Free energy of a four-state model with exclusions on the square lattice

Each site of the infinite square lattice is in one of the states a, b, c, d. Nearest neighbours must form one of the pairs aa, ab, bc, cd, in either order. The states have activities (1, 2, 1, 1). Bound κ = lim Z^(1/N), where Z sums these weights on a rectangle of N sites with free boundaries. The free energy per site is −kT ln κ.

Bounds are rounded outwards (lower ones down, upper ones up), and the gaps between them come from the printed numbers.

Let λₙ and μₙ be the growth factors of Z per row on an open strip and on a cylinder, with rows of n sites. Building Z column by column instead uses a matrix S that is symmetric, because the weights are mirror symmetric. Rayleigh's principle for S, with half of a strip as trial vector, gives κ^(n−m) ≥ λₙ/λₘ for odd m < n, and tr Sⁿ gives κⁿ ≤ μₙ for even n (Calkin–Wilf).

Each growth factor is the top eigenvalue of a transfer matrix T. Rows equivalent under spatial symmetry form one class. Entry (i, j) sums the weights of all rows of class j that can follow one of class i. Rows that are forbidden, or that nothing can follow, are left out.

Strip of 1, on a, b, c, d: T = [1 2 0 0; 1 0 1 0; 0 2 0 1; 0 0 1 0] has the characteristic factor x² − 2x − 1, so λ₁ = 1 + √2 ≈ 2.4142.
Strip of 2, on aa, ab, bc, cd: T = [1 4 0 0; 1 2 2 0; 0 2 2 1; 0 0 2 1] has the characteristic factor x⁴ − 6x³ + 3x² + 14x − 4, so λ₂ ≈ 4.8055. Closing it changes nothing, so μ₂ = λ₂.
Strip of 3, on aaa, aab, aba, abc, bab, bcb, bcd, cbc, cdc, dcd: T = [1 4 2 0 4 0 0 0 0 0; 1 2 2 2 0 0 0 0 0 0; 1 4 0 0 4 4 0 0 0 0; 0 2 0 0 4 4 2 0 0 0; 1 0 2 4 0 0 0 2 0 0; 0 0 2 4 0 0 0 2 1 0; 0 0 0 2 0 0 0 2 1 0; 0 0 0 0 4 4 4 0 0 1; 0 0 0 0 0 4 4 0 0 1; 0 0 0 0 0 0 0 2 1 0] maps (19, 13, 22, 19, 18, 17, 9, 19, 11, 5) to (187, 127, 211, 184, 177, 169, 87, 181, 109, 49), so 181/19 ≤ λ₃ ≤ 169/17. Numerically, λ₃ ≈ 9.7454.
Cylinder of 3, on aaa, aab: T = [1 6; 1 4], so μ₃ = (5 + √33)/2 ≈ 5.3723.
Strip of 4, on aaaa, aaab, aaba, aabc, abab, abcb, abcd, baab, babc, bcbc, bcdc, cbcd, cdcd: T = [1 4 4 0 8 0 0 4 0 0 0 0 0; 1 2 4 2 4 0 0 0 4 0 0 0 0; 1 4 2 0 4 4 0 4 0 0 0 0 0; 0 2 0 0 4 4 2 4 0 0 0 0 0; 1 2 2 2 4 4 0 0 4 4 0 0 0; 0 0 2 2 4 4 0 0 4 4 2 0 0; 0 0 0 2 0 0 0 0 4 4 2 0 0; 1 0 4 4 0 0 0 0 0 0 0 0 0; 0 2 0 0 4 4 2 0 4 4 0 2 0; 0 0 0 0 4 4 2 0 4 4 2 2 1; 0 0 0 0 0 4 2 0 0 4 2 2 1; 0 0 0 0 0 0 0 0 4 4 2 2 1; 0 0 0 0 0 0 0 0 0 4 2 2 1] maps (45, 40, 40, 33, 58, 55, 28, 17, 54, 54, 32, 29, 18) to (897, 799, 805, 656, 1155, 1094, 562, 337, 1078, 1080, 632, 572, 356), so 572/29 ≤ λ₄ ≤ 805/40. Numerically, λ₄ ≈ 19.939.
Cylinder of 4, on aaaa, aaab, abab, abcb, bcbc, bcdc, cdcd: T = [1 8 8 0 0 0 0; 1 6 4 4 0 0 0; 1 4 4 8 4 0 0; 0 2 4 8 4 2 0; 0 0 4 8 4 4 1; 0 0 0 4 4 4 1; 0 0 0 0 4 4 1] maps (18, 16, 24, 23, 23, 13, 8) to (338, 302, 454, 430, 432, 244, 152), so 430/23 ≤ μ₄ ≤ 152/8. Numerically, μ₄ ≈ 18.787.

Each eigenvalue lies between a Rayleigh quotient and the largest ratio (Tv)ᵢ/vᵢ of a positive vector (Collatz–Wielandt), and what follows uses those enclosures unrounded, or the exact values. The table takes the best m, and gives the least gap so far in ln κ over the estimated entropy, Δ ≈ 0.41 per site.
n | m | κ ≥ | κ ≤ | gap/Δ | time
2 | 1 | 1.9905 | 2.1922 | 24% | <0.01 s
3 | 1 | 2.0091 | – | 21% | <0.01 s
4 | 3 | 2.0459 | 2.0820 | 4.3% | <0.01 s
5 | 3 | 2.0511 | – | 3.6% | <0.01 s
6 | 5 | 2.0624 | 2.0723 | 1.2% | 0.04 s
7 | 5 | 2.0642 | – | 0.96% | 0.04 s
8 | 7 | 2.0679 | 2.0710 | 0.37% | 2 s
9 | 7 | 2.0685 | – | 0.29% | 2 s

Parity matters here: μ₃^(1/3) = 1.751 is below κ. The trial vector may also weight the states a, b, c, d along each side of the strip: (1, 30, 1, 18) lifts √(λ₃/λ₁) from 2.0091 to 2.0519, and (1, 30, 1, 8) lifts √(λ₅/λ₃) from 2.0511 to 2.0691.

Altogether 2.0691 ≤ κ ≤ 2.0710, so 0.72711 ≤ ln κ ≤ 0.72804. With all weights raised to the powers 1 ∓ 0.1, μ₈ gives κ ≤ 2.0062 and κ ≤ 2.1384. As ln κ is convex in that power, chords to κ ≥ 2.0691 bound its slope, the mean log weight per site: 0.308 ≤ ⟨ln w⟩ ≤ 0.330. So the entropy has 0.397 ≤ ln κ − ⟨ln w⟩ ≤ 0.421.